Bounds on the charge dispersion of a superconducting island with Josephson energy 2 cos φ + 4 cos 2φ − 20 cos 6φ

A superconducting island has H = 4(n − g)² + V in units of its charging energy e²/2C, with V = 2 cos φ + 4 cos 2φ − 20 cos 6φ. The phase φ has period 2π, and n = −i d/dφ counts Cooper pairs, with no cut-off. The offset charge is g. Bound the charge dispersion, Δ, which is the ground energy at g = ½ minus that at g = 0.

Bounds, including derived ones, are rounded outwards (lower ones down, upper ones up). The relative width of Δ's interval comes from the printed numbers.

Gauging g away makes ψ periodic at g = 0 and antiperiodic at g = ½. Let E₀ be the lowest periodic level, and E₊ and E₋ the lowest even and odd antiperiodic ones, so that Δ = min(E₊, E₋) − E₀. In z = cos φ, V = −640z⁶ + 960z⁴ − 352z² + 2z + 16. Each of these states has the sign of a known function G, so μₜ = ∫zᵗ Gψ dφ are moments of a positive measure (Handy and Bessis). Write (H − E)Gh = GR, with primes for d/dz. Then ∫GRψ = 0 for h = zᵗ is their recursion, and their Hankel minors are nonnegative.
For E₀, with G = 1 and μ₀ = 1:
  R = (4z² − 4)h″ + 4zh′ + (−640z⁶ + 960z⁴ − 352z² + 2z + 16 − E)h
  −640μₜ₊₆ + 960μₜ₊₄ − 352μₜ₊₂ + 2μₜ₊₁ + [4(t² + 4) − E]μₜ − 4t(t − 1)μₜ₋₂ = 0
  μ₆ = (16 − E + 2μ₁ − 352μ₂ + 960μ₄)/640
  μ₇ = (20μ₁ − Eμ₁ + 2μ₂ − 352μ₃ + 960μ₅)/640
  μ₈ = (32 − 3E + 6μ₁ − 992μ₂ − 2Eμ₂ + 4μ₃ + 2176μ₄)/1280
  μ₄μ₆ − μ₅² = (16μ₄ − Eμ₄ + 2μ₁μ₄ − 352μ₂μ₄ + 960μ₄² − 640μ₅²)/640 ≥ 0
For E₊, with G = cos(φ/2) and μ₀ = 1:
  R = (4z² − 4)h″ + (8z − 4)h′ + (−640z⁶ + 960z⁴ − 352z² + 2z + 17 − E)h
  −640μₜ₊₆ + 960μₜ₊₄ − 352μₜ₊₂ + 2μₜ₊₁ + [(4t² + 4t + 17) − E]μₜ − 4tμₜ₋₁ − 4t(t − 1)μₜ₋₂ = 0
  μ₆ = (17 − E + 2μ₁ − 352μ₂ + 960μ₄)/640
  μ₇ = (−4 + 25μ₁ − Eμ₁ + 2μ₂ − 352μ₃ + 960μ₅)/640
  μ₈ = (35 − 3E − 10μ₁ − 974μ₂ − 2Eμ₂ + 4μ₃ + 2176μ₄)/1280
  μ₄μ₆ − μ₅² = (17μ₄ − Eμ₄ + 2μ₁μ₄ − 352μ₂μ₄ + 960μ₄² − 640μ₅²)/640 ≥ 0
For E₋, with G = sin(φ/2) and μ₀ = 1:
  R = (4z² − 4)h″ + (8z + 4)h′ + (−640z⁶ + 960z⁴ − 352z² + 2z + 17 − E)h
  −640μₜ₊₆ + 960μₜ₊₄ − 352μₜ₊₂ + 2μₜ₊₁ + [(4t² + 4t + 17) − E]μₜ + 4tμₜ₋₁ − 4t(t − 1)μₜ₋₂ = 0
  μ₆ = (17 − E + 2μ₁ − 352μ₂ + 960μ₄)/640
  μ₇ = (4 + 25μ₁ − Eμ₁ + 2μ₂ − 352μ₃ + 960μ₅)/640
  μ₈ = (35 − 3E + 22μ₁ − 974μ₂ − 2Eμ₂ + 4μ₃ + 2176μ₄)/1280
  μ₄μ₆ − μ₅² = (17μ₄ − Eμ₄ + 2μ₁μ₄ − 352μ₂μ₄ + 960μ₄² − 640μ₅²)/640 ≥ 0

An h with R > 0 contradicts this, and so excludes E. For G = sin(φ/2) and E = −5,
  h = z⁶ − 0.2z⁵ − 1.6z⁴ + 0.2z³ + 0.6z² − 0.02z + 0.26
  h′ = 6z⁵ − z⁴ − 6.4z³ + 0.6z² + 1.2z − 0.02
  h″ = 30z⁴ − 4z³ − 19.2z² + 1.2z + 1.2
  R = −640z¹² + 128z¹¹ + 1984z¹⁰ − 320z⁹ − 2272z⁸ + 277.2z⁷ + 1162.4z⁶ − 97.2z⁵ − 248.4z⁴ + 12.64z³ + 15.24z² − 0.08z + 0.84
R is positive for −1 < z < 1, with minimum 0.051 at z ≈ −0.470. As h > 0 too, the local energy E + R/h exceeds E, and E₋ > −5 (Barta).
The table has the best bounds found as more moments are used, each with an exactly checked h. Diagonalization guides the search for E.

moments up to | E₀ | E₊ | E₋ | Δ | seconds
z⁶ | [−23.1, 23.9] | [−22.1, 24.9] | [−22.1, 24.9] | ≤ 48 | 0.08
z⁸ | [−21.3, 19.3] | [−19.3, 20.8] | [−20.3, 19.9] | ≤ 41.2 | 0.08
z¹⁰ | [−20.7, 19.3] | [−18.8, 19.9] | [−20.3, 19.7] | ≤ 40.4 | 0.09
z¹² | [−4.5, 2.1] | [−4.0, 3.3] | [−3.8, 0.5] | ≤ 5 | 0.1
z¹⁶ | [−3.5, −0.7] | [−2.0, 0.7] | [−3.1, −0.2] | ≤ 3.3 | 0.1
z²⁰ | [−2.139, −2.085] | [−0.678, −0.624] | [−1.732, −1.679] | [0.353, 0.460] | 0.2
z²⁴ | [−2.1139, −2.1102] | [−0.6542, −0.6485] | [−1.7067, −1.7042] | [0.4035, 0.4097] | 0.3
z²⁸ | [−2.11224, −2.11186] | [−0.65141, −0.65104] | [−1.70567, −1.70527] | [0.40619, 0.40697] | 0.5

The last interval for Δ has a width of 0.0019 times its midpoint. At g = ½ the ground state is odd about φ = 0 in this gauge, and the first excitation energy lies in [1.05386, 1.05463].

The same method gives Δ as the capacitance is scaled, with V and the unit of energy kept.

factor | Δ
0.5 | [1.25503, 1.25600]
1 | [0.40619, 0.40697]
2 | [0.078898, 0.078980]
3 | [0.0161116, 0.0161133]